Interstitial ordering on the pyrochlore lattice, with a hard core, V₃, V₃′, V₄ and V₅

The infinite pyrochlore lattice has sites (0,0,0), (1,1,0), (1,0,1), (0,1,1), repeated with periods (2,2,0), (2,0,2) and (0,2,2), with metric R² = x² + y² + z². Each site has an occupation n = 0 or 1, and H = Σ V nᵢnⱼ, counting each pair once, with couplings labelled by symmetry class. No two particles may form a pair of class 1 or 2. The particles model guest atoms in the octahedral sites of a spinel framework, ignoring any lower symmetry of the host.

class | R² | example | pairs per site
1 | 2 | (0,0,0) to (1,1,0) | 3
2 | 6 | (0,0,0) to (2,−1,1) | 6
3 | 8 | (0,0,0) to (−2,2,0), no site at its midpoint | 3
3′ | 8 | (0,0,0) to (2,2,0), a site at its midpoint | 3
4 | 10 | (0,0,0) to (−3,1,0) | 6
5 | 14 | (0,0,0) to (3,2,1) | 12

Bound the least energy per site E₀ at each filling θ from 0 to close packing, for (V₃, V₃′, V₄, V₅) = (5, −2, −5, 2), (12, −10, 2, 1), (−4, 2, 1, 1), (20, 6, −15, 6), (8, 8, 4, −1), (3, 1, 1, −1), (4, 1, 1, −3) and (1, −1, 1, 1).

With spatial averages θ = ⟨n⟩ and P = ⟨nᵢnⱼ⟩, the energy per site is E = 3V₃P₃ + 3V₃′P₃′ + 6V₄P₄ + 12V₅P₅. An inequality that holds in every state of a small cluster can be averaged over all the cluster's symmetry images. That makes it a linear constraint on these moments in any configuration, periodic or not. Below, a, b, c, … are the values on a cluster's sites, in order, and brackets give the classes of their pairs. Coexisting domains of two structures attain the chord between their points (θ, E). Kanamori's method proves a chord to be E₀ by writing E minus the chord as a sum of nonnegative terms.

For (5, −2, −5, 2), E = 15P₃ − 6P₃′ − 30P₄ + 24P₅. A search of periodic cells suggests these structures, with moments (θ, P₃, P₃′, P₄, P₅):
I: the empty lattice; (0, 0, 0, 0, 0); E = 0
II: particles only at (0,0,0), (2,2,0), (−1,3,0), (1,5,0), (1,−2,3), (−1,0,3), (2,1,3), (0,3,3), with periods (4,4,0), (4,−4,0), (2,0,6) (48-site cell); (1/6, 0, 1/18, 1/12, 1/36); E = −13/6
III: particles only where x − y − z ≡ 2 mod 4 (4-site cell); (1/4, 1/4, 1/4, 0, 0); E = 9/4

On the tetrahedron a (0,0,0), b (−3,1,0), c (−3,0,1), d (0,2,2) [bc excluded; ad in class 3′; ab, ac in 4; bd, cd in 5], the integer N = b+c+d−a has ⟨N⟩ = 2θ and ⟨N²⟩ = 4θ − 2P₃′ − 4P₄ + 4P₅, so N(N−1) ≥ 0 gives L₁ = θ − P₃′ − 2P₄ + 2P₅ ≥ 0.
On the tetrahedron a (3,−1,0), b (0,0,0), c (0,1,1), d (1,−1,2) [bc, bd, cd excluded; ad in 3′; ab in 4; ac in 5], N = b+c+d−a has ⟨N⟩ = 2θ and ⟨N²⟩ = 4θ − 2P₃′ − 2P₄ − 2P₅, so N(N−1) ≥ 0 gives L₂ = θ − P₃′ − P₄ − P₅ ≥ 0.
On a (0,0,0), b (−3,1,0), c (−1,3,0), d (−3,0,1), e (0,2,2), add these lines, whose means follow the arrows:
  a → θ
  bc − ae → 0, in class 3′
  −(ab + ac + ad) → −3P₄
  be + cd + de → 3P₅
Over 18 allowed states the least sum is 0, so L₃ = θ − 3P₄ + 3P₅ ≥ 0.
Chord I–II is exact, as E + 13θ = 3L₁ + 3L₂ + 7L₃ + 15P₃ ≥ 0.
On a (2,1,−1), b (1,2,−1), c (0,0,0), d (1,1,0), e (2,2,0), f (1,0,1), g (0,1,1), add:
  −(a + b + c + d + e + f + g) → −7θ
  ag + bf + ce → 3P₃′
Over 11 allowed states the least sum is −1, so L₄ = 1 − 7θ + 3P₃′ ≥ 0.
On a (1,1,0), b (2,2,0), c (1,0,1), d (3,2,1), e (2,0,2), f (3,1,2), g (0,3,3), add:
  −(a + b + c + d + e + f + g) → −7θ
  af + be + cd → 3P₃
  ag + bg + cg + dg + eg + fg → 6P₅
Over 20 allowed states the least sum is −1, so L₅ = 1 − 7θ + 3P₃ + 6P₅ ≥ 0.
Chord II–III is exact, as E − (53θ − 11) = 6L₁ + 18L₂ + 6L₄ + 5L₅ ≥ 0.
Also 1/4 − θ = (3/4)L₂ + (1/4)L₄ + (3/4)P₄ + (3/4)P₅, so III is close-packed.

So at chemical potential μ the ground state has θ = 1/6 for −13 < μ < 53. A linear program at fixed θ also bounds E₀, starting from the range that the one-site moment leaves each term alone (Fréchet's inequalities). The table gives its bound at the θ of II and III as larger clusters are admitted, and the worst gap there, relative to |E| = 9/4 of III.

θ | 1/6 | 1/4 | gap
each term alone (Fréchet) | −6 | −9 | 500%
plus L on ≤ 4 sites | −11/4 | −33/8 | 283%
plus L on ≤ 5 sites | −13/6 | −13/4 | 244%
plus L on ≤ 7 sites | −13/6 | 9/4 | 0

For (12, −10, 2, 1), E = 36P₃ − 30P₃′ + 12P₄ + 12P₅. The candidates are:
I: θ = 0, E = 0
IV: particles only where 5x + 3y + z ≡ 2 mod 12 (12-site cell); (1/12, 0, 1/36, 0, 0); E = −5/6
V: particles only at (1,0,1), with periods (2,0,2), (0,2,2), (2,2,−4) (8-site cell); (1/8, 1/24, 1/12, 0, 0); E = −1
VI: particles only where 5x + z ≡ 0, 2 mod 12 (24-site cell); (1/6, 1/18, 1/9, 1/36, 0); E = −1
III: θ = 1/4, E = 3/2

On the regular tetrahedron a (0,0,0), b (2,2,0), c (2,0,2), d (0,2,2) [bc, bd, cd in 3; ab, ac, ad in 3′], N = b+c+d−a has ⟨N⟩ = 2θ and ⟨N²⟩ = 4θ + 6P₃ − 6P₃′, so N(N−1) ≥ 0 gives L₆ = θ + 3P₃ − 3P₃′ ≥ 0.
Chord I–IV is exact, as E + 10θ = 10L₆ + 6P₃ + 12P₄ + 12P₅ ≥ 0.
On a (1,1,0), b (2,2,0), c (1,0,1), d (0,1,1), e (3,2,1), f (2,3,1), g (2,0,2), k (3,1,2), l (0,2,2), m (1,3,2), o (2,1,3), p (1,2,3), add:
  −(a + b + c + d + e + f + g + k + l + m + o + p) → −12θ
  ak + am + bg + bl + ce + cp + df + do + ep + fo + gl + km → 12P₃
  ao + ap + bo + bp + cf + cm + de + dk + el + fg + gm + kl → 12P₄
Over 41 allowed states the least sum is −1, so L₇ = 1 − 12θ + 12P₃ + 12P₄ ≥ 0.
Chord IV–V is exact, as E − (−4θ − 1/2) = 10L₆ + (1/2)L₇ + 6P₄ + 12P₅ ≥ 0.
On (0,0,0), (2,2,0), (2,0,2) [bc in 3; ab, ac in 3′], (b+c−a)(b+c−a−1) ≥ 0 gives L₈ = θ + P₃ − 2P₃′ ≥ 0.
Chord V–VI is exact, as E + 1 = 6L₆ + L₇ + 6L₈ + 12P₅ ≥ 0.
On a (1,1,0), b (2,2,0), c (1,0,1), d (0,1,1), e (3,2,1), f (2,3,1), g (2,0,2), k (3,1,2), add:
  −(a + b + c + d + e + f + g + k) → −8θ
  ak + bg + ce + df → 4P₃
  cf + de + dk + fg → 4P₄
Over 17 allowed states the least sum is −1, so L₉ = 1 − 8θ + 4P₃ + 4P₄ ≥ 0.
Chord VI–III is exact, as E − (30θ − 6) = 6L₁ + 12L₈ + 6L₉ ≥ 0.
So θ = 1/12 for −10 < μ < −4, θ = 1/8 for −4 < μ < 0 and θ = 1/6 for 0 < μ < 30.

For (−4, 2, 1, 1), E = −12P₃ + 6P₃′ + 6P₄ + 12P₅. The candidates are:
I: θ = 0, E = 0
VII: particles only where x + y − z ≡ 2 mod 8 (8-site cell); (1/8, 1/8, 0, 0, 0); E = −3/2
III: θ = 1/4, E = −3/2

On the tetrahedron a (4,0,0), b (1,1,0), c (2,2,0), d (1,0,1) [bc, bd, cd excluded; ac in 3; ab, ad in 4], N = b+c+d−a has ⟨N⟩ = 2θ and ⟨N²⟩ = 4θ − 2P₃ − 4P₄, so N(N−1) ≥ 0 gives L₁₀ = θ − P₃ − 2P₄ ≥ 0.
Chord I–VII is exact, as E + 12θ = 12L₁₀ + 6P₃′ + 30P₄ + 12P₅ ≥ 0.
On a (2,1,−1), b (1,2,−1), c (0,0,0), d (1,1,0), e (2,2,0), f (2,−1,1), g (1,0,1), k (0,1,1), l (−1,2,1), m (1,−1,2), o (2,0,2), p (−1,1,2), r (0,2,2), add:
  −2(e + o + r) − 3(a + b + f + l + m + p) − 6(c + d + g + k) → −48θ
  3(ak + bg + dm + dp + fk + gl) + 2(ce + co + cr) → 24P₃′
  ao + br + ef + el + mr + op → 6P₄
  3(al + am + bf + bp + fp + lm) + ar + bo + em + ep + fr + lo → 24P₅
Over 84 allowed states the least sum is −6, so L₁₁ = 1 − 8θ + 4P₃′ + P₄ + 4P₅ ≥ 0.
Chord VII–III is exact, as E + 3/2 = 12L₁₀ + (3/2)L₁₁ + (57/2)P₄ + 6P₅ ≥ 0.
So θ = 1/8 for −12 < μ < 0.

For (20, 6, −15, 6), E = 60P₃ + 18P₃′ − 90P₄ + 72P₅. The candidates are:
I: θ = 0, E = 0
VIII: particles only at (0,0,0), (3,3,0), (3,0,3), (0,3,3), with periods (4,0,0), (2,6,0), (2,0,6) (36-site cell); (1/9, 0, 0, 1/27, 0); E = −10/3
II: θ = 1/6, E = −9/2
III: θ = 1/4, E = 39/2

On the tetrahedron a (4,0,0), b (1,1,0), c (3,3,0), d (1,0,1) [bd excluded; bc in 3′; ab, ac, ad in 4; cd in 5], N = b+c+d−a has ⟨N⟩ = 2θ and ⟨N²⟩ = 4θ + 2P₃′ − 6P₄ + 2P₅, so N(N−1) ≥ 0 gives L₁₂ = θ + P₃′ − 3P₄ + P₅ ≥ 0.
Chord I–VIII is exact, as E + 30θ = 12L₃ + 18L₁₂ + 60P₃ + 18P₅ ≥ 0.
On a (2,1,−1), b (1,2,−1), c (0,0,0), d (1,1,0), e (2,2,0), f (1,0,1), g (0,1,1), k (3,2,1), l (2,3,1), m (2,0,2), o (3,1,2), p (0,2,2), r (1,3,2), add:
  −(a + b + c + d + e + f + g + k + l) → −9θ
  fk + gl → 2P₃
  ag + al + bf + bk + ce → 5P₃′
  fl + gk − (mr + op) → 0, in class 4
  ap + ar + bm + bo + ck + cl + co + cr → 8P₅
Over 74 allowed states the least sum is −1, so L₁₃ = 1 − 9θ + 2P₃ + 5P₃′ + 8P₅ ≥ 0.
Chord VIII–II is exact, as E − (−21θ − 1) = 17L₃ + 13L₁₂ + L₁₃ + 58P₃ ≥ 0.
Chord II–III is exact, as E − (288θ − 105/2) = (111/2)L₁ + 39L₂ + (75/2)L₄ + 15L₉ ≥ 0.
So θ = 1/9 for −30 < μ < −21 and θ = 1/6 for −21 < μ < 288.

For (8, 8, 4, −1), E = 24P₃ + 24P₃′ + 24P₄ − 12P₅. The candidates are:
I: θ = 0, E = 0
IX: particles only where 3x + z ≡ 1 mod 12 (24-site cell); (1/12, 0, 0, 0, 1/72); E = −1/6
X: particles only where 3x + z ≡ 1 mod 8 (16-site cell); (1/8, 1/24, 0, 0, 1/24); E = 1/2
XI: particles only where 3x + z ≡ 1 mod 6 (12-site cell); (1/6, 1/18, 1/18, 1/36, 1/36); E = 3
III: θ = 1/4, E = 12

On the sites of L₅, add:
  g → θ
  af + be + cd → 3P₃
  −(ag + bg + cg + dg + eg + fg) → −6P₅
Over 20 allowed states the least sum is 0, so L₁₄ = θ + 3P₃ − 6P₅ ≥ 0.
Chord I–IX is exact, as E + 2θ = 2L₁₄ + 18P₃ + 24P₃′ + 24P₄ ≥ 0.
Chord IX–X is exact, as E − (16θ − 3/2) = (3/2)L₇ + 2L₁₄ + 24P₃′ + 6P₄ ≥ 0.
On a (2,1,−1), b (1,2,−1), c (0,0,0), d (1,1,0), e (2,2,0), f (3,3,0), g (1,0,1), k (0,1,1), l (3,2,1), m (2,3,1), o (2,0,2), p (3,1,2), r (0,2,2), s (1,3,2), add:
  −2(a + b + d + e + g + k + l + m) → −16θ
  2(gl + km) → 4P₃
  2(ak + am + bg + bl) → 8P₃′
  2(gm + kl) → 4P₄
  −(cp + cs + fo + fr) → −4P₅
Over 100 allowed states the least sum is −2, so L₁₅ = 1 − 8θ + 2P₃ + 4P₃′ + 2P₄ − 2P₅ ≥ 0.
Chord X–XI is exact, as E − (60θ − 7) = L₇ + 6L₁₅ ≥ 0.
On a (1,1,0), b (2,2,0), c (1,0,1), d (0,1,1), e (3,2,1), f (2,3,1), g (2,0,2), k (3,1,2), l (2,1,3), m (0,3,3), add:
  2m − (a + b + c + d + e + f + g + k + l) → −7θ
  ak + bg + ce + df + dl + fl → 6P₃
  −(dm + fm + lm) → −3P₃′
  al + bl + cf + de + dk + fg → 6P₄
  −(am + bm + cm + em + gm + km) → −6P₅
Over 46 allowed states the least sum is −1, so L₁₆ = 1 − 7θ + 6P₃ − 3P₃′ + 6P₄ − 6P₅ ≥ 0.
Chord XI–III is exact, as E − (108θ − 15) = 10L₄ + 3L₉ + 2L₁₆ ≥ 0.
So θ = 1/12 for −2 < μ < 16, θ = 1/8 for 16 < μ < 60 and θ = 1/6 for 60 < μ < 108.

For (3, 1, 1, −1), E = 9P₃ + 3P₃′ + 6P₄ − 12P₅. The candidates are:
I: θ = 0, E = 0
IX: θ = 1/12, E = −1/6
X: θ = 1/8, E = −1/8
II: θ = 1/6, E = 1/3
III: θ = 1/4, E = 3

Chord I–IX is exact, as E + 2θ = 2L₁₄ + 3P₃ + 3P₃′ + 6P₄ ≥ 0.
Chord IX–X is exact, as E − (θ − 1/4) = (1/4)L₇ + 2L₁₄ + 3P₃′ + 3P₄ ≥ 0.
On the sites of L₁₆, add:
  3m → 3θ
  ak + bg + ce → 3P₃
  −(dm + fm + lm) → −3P₃′
  −2(am + bm + cm + em + gm + km) → −12P₅
Over 46 allowed states the least sum is 0, so L₁₇ = θ + P₃ − P₃′ − 4P₅ ≥ 0.
Chord X–II is exact, as E − (11θ − 3/2) = (3/10)L₇ + (2/5)L₁₄ + (6/5)L₁₅ + (9/5)L₁₇ ≥ 0.
Chord II–III is exact, as E − (32θ − 5) = 3L₂ + (7/2)L₄ + (3/2)L₁₆ ≥ 0.
So θ = 1/12 for −2 < μ < 1, θ = 1/8 for 1 < μ < 11 and θ = 1/6 for 11 < μ < 32.

For (4, 1, 1, −3), E = 12P₃ + 3P₃′ + 6P₄ − 36P₅. The candidates are:
I: θ = 0, E = 0
X: θ = 1/8, E = −1
II: θ = 1/6, E = −1/3
III: θ = 1/4, E = 15/4

Chord I–X is exact, as E + 8θ = 2L₁₄ + 6L₁₇ + 9P₃′ + 6P₄ ≥ 0.
On the sites of L₁₅, add:
  2(c + f + o + p + r + s) → 12θ
  −2(dp + ds + eo + er) → −8P₃
  −2(ce + df) → −4P₃′
  −2(gs + kp + lr + mo + os + pr) → −12P₄
  −2(ar + as + bo + bp + cl + cm + fg + fk) − 3(cp + cs + fo + fr) → −28P₅
Over 100 allowed states the least sum is 0, so L₁₈ = 3θ − 2P₃ − P₃′ − 3P₄ − 7P₅ ≥ 0.
Chord X–II is exact, as E − (16θ − 3) = (3/4)L₇ + (9/4)L₁₅ + (7/2)L₁₇ + (5/2)L₁₈ ≥ 0.
Chord II–III is exact, as E − (49θ − 17/2) = (3/2)L₁ + (11/2)L₄ + 3L₁₆ + 3L₁₈ ≥ 0.
So θ = 1/8 for −8 < μ < 16 and θ = 1/6 for 16 < μ < 49.

For (1, −1, 1, 1), E = 3P₃ − 3P₃′ + 6P₄ + 12P₅. The candidates are:
I: θ = 0, E = 0
V: θ = 1/8, E = −1/8
III: θ = 1/4, E = 0

Chord I–V is exact, as E + θ = L₆ + 6P₄ + 12P₅ ≥ 0.
On a (0,0,0), b (1,1,0), c (2,2,0), d (3,3,0), e (1,0,1), f (0,1,1), g (3,2,1), k (2,3,1), l (2,0,2), m (3,1,2), o (0,2,2), p (1,3,2), r (3,0,3), s (2,1,3), t (1,2,3), u (0,3,3), add:
  2(a + d + r + u) − (b + c + e + f + g + k + l + m + o + p + s + t) → −4θ
  bm + bp + cl + co + eg + et + fk + fs + gt + ks + lo + mp → 12P₃
  −(ac + al + ao + bd + dm + dp + er + fu + gr + ku + rt + su) → −12P₃′
  bs + bt + cs + ct + ek + ep + fg + fm + go + kl + lp + mo → 12P₄
  −(ag + ak + am + ap + as + at + br + bu + cr + cu + de + df + dl + do + ds + dt + eu + fr + gu + kr + lu + mu + or + pr) → −24P₅
Over 216 allowed states the least sum is −1, so L₁₉ = 1 − 4θ + 12P₃ − 12P₃′ + 12P₄ − 24P₅ ≥ 0.
Chord V–III is exact, as E − (θ − 1/4) = (1/4)L₁₉ + 3P₄ + 18P₅ ≥ 0.
So θ = 1/8 for −1 < μ < 1.

The searches whose results were kept took 0.9 s, with candidate clusters and inequalities already listed.